How much charge puts AlHe¹⁴⁺'s 5gγ level at −3.125?

An electron in ℝ³ has H = −½Δ − λ(13/r_A + 2/r_B) in atomic units, with A and B fixed 0.4 apart. 5gγ is the lowest level with axial angular momentum 4. We enclose the coupling λ at which its energy is −3.125.

Bounds are rounded outwards (lower ones down, upper ones up), and the denominator ⟨P·WP⟩ is rounded down. Gaps come from the printed bounds.

Put ξ = (r_A+r_B)/0.4, η = (r_B−r_A)/0.4 and ψ = (x+iy)⁴e^(−0.5ξ)P(ξ,η), with AB along z. Times 2r_Ar_B, the equation becomes LP = λWP, with W = 6ξ + 4.4η ≥ 1.6 and
LP = −(ξ²−1)(P_ξξ − P_ξ) − 10ξ(P_ξ − 0.5P) − (1−η²)(P_ηη − 0.25P) + 10ηP_η.
L is symmetric for the weight [(ξ²−1)(1−η²)]⁴e^(−ξ), under which ξ and η are independent, with ⟨ξ⟩ = 2431/266, ⟨ξ²⟩ = 12288/133, ⟨η²⟩ = 1/11, ⟨η⁴⟩ = 3/143, ⟨η⁶⟩ = 1/143 and ⟨η⁸⟩ = 7/2431.

λ is the lowest eigenvalue of this problem, and Temple's bound needs a floor ρ under the second. The values of 1/λ are the eigenvalues of the attraction relative to −½Δ + 3.125. For one charge Z they are (2/5)Z times 1/5 (once), 1/6, 1/7, …, from hydrogen's levels at m = 4. By Weyl's inequality, the sum's second is at most A's second plus B's first. So 1/λ₂ ≤ (26/5)(1/6) + (4/5)(1/5), and ρ = 75/77 will do. Adding the two top ones already gives λ ≥ 5/6.

L acts as
L(1) = 0.25 + 5ξ − 0.25η²,
L(η) = 10.25η + 5ξη − 0.25η³,
L(η²) = −2 + 22.25η² + 5ξη² − 0.25η⁴,
so P = 8 + 3η + η² has LP = 40ξ + 30.75η + 15ξη + 20.25η² + 5ξη² − 0.75η³ − 0.25η⁴ and WP = 48ξ + 35.2η + 18ξη + 13.2η² + 6ξη² + 4.4η³.
Then ⟨P·LP⟩/⟨P·WP⟩ ≈ 3052.771/3654.941, the mean, is between 0.83524 and 0.83525, so λ ≤ 0.83525. The residual f = LP − 0.84WP is
−0.32ξ + 1.182η − 0.12ξη + 9.162η² − 0.04ξη² − 4.446η³ − 0.25η⁴.
Averaged over η, f² is about 1.774 − 0.5483ξ + 0.1061ξ², and its exact coefficients give ⟨f²⟩ ≤ 6.57. The variance is at most ⟨f²/W⟩/⟨P·WP⟩, and W ≥ 1.6 puts that under 6.57/(1.6×3654.941) ≤ 0.00113. Temple's bound, mean − variance/(ρ − mean), is λ ≥ 0.83524 − 0.00113/(75/77 − 0.83525) ≥ 0.8270, still short of 5/6.

Goerisch's device recovers what W ≥ 1.6 wastes: for any polynomial w, ⟨f²/W⟩ ≤ 2⟨fw⟩ − ⟨Ww²⟩ + ⟨(f−Ww)²⟩/1.6. From 4.11 at w = 0, the best w of degrees (0,1) in ξ and η gives 0.762 (λ ≥ 0.83373), (1,2) gives 0.160 (λ ≥ 0.83492), (1,4) gives 0.125 (λ ≥ 0.83499), (2,6) gives 0.111 (λ ≥ 0.83502) and (4,8) gives 0.107 (λ ≥ 0.83502).

At w = 0, dropping any term but the 8 from 8 + 3η + η² leaves [0.721, 0.838] without 3η and [0.8257, 0.8353] without η².

Lehmann's method maximizes Temple's bound over all P of given degrees in ξ and η, still with ρ = 75/77. The small w has the same degrees as P, and the large w, which the gap refers to, one more in ξ and two more in η. Each row raises whichever degree turns out to help more.
degrees | λ ≥ (small w) | λ ≥ (large w) | λ ≤ | gap/λ | time
(0,0) | 0.7341 | 0.8323 | 0.8375 | 0.62% | 2 ms
(0,1) | 0.83307 | 0.83512 | 0.83526 | 0.017% | 3 ms
(0,2) | 0.835126 | 0.835213 | 0.835232 | 0.0023% | 4 ms
(1,2) | 0.8352023 | 0.8352252 | 0.8352298 | 0.00055% | 10 ms
(2,2) | 0.8352130 | 0.8352278 | 0.8352296 | 0.00022% | 30 ms
(3,2) | 0.8352153 | 0.8352285 | 0.8352296 | 0.00013% | 40 ms
(3,3) | 0.83522844 | 0.83522908 | 0.83522942 | 4.1×10⁻⁵% | 70 ms
(4,3) | 0.83522904 | 0.83522928 | 0.83522941 | 1.6×10⁻⁵% | 0.1 s
(5,3) | 0.835229225 | 0.835229357 | 0.835229406 | 5.9×10⁻⁶% | 0.3 s

By scaling, charges 13 and 2 at the distance 0.4λ have the energy (−3.125)/λ². By the virial theorem, distance times energy falls as they part, so AlHe¹⁴⁺ at 0.4 has 5gγ below (−3.125)/0.83523 ≤ −3.741.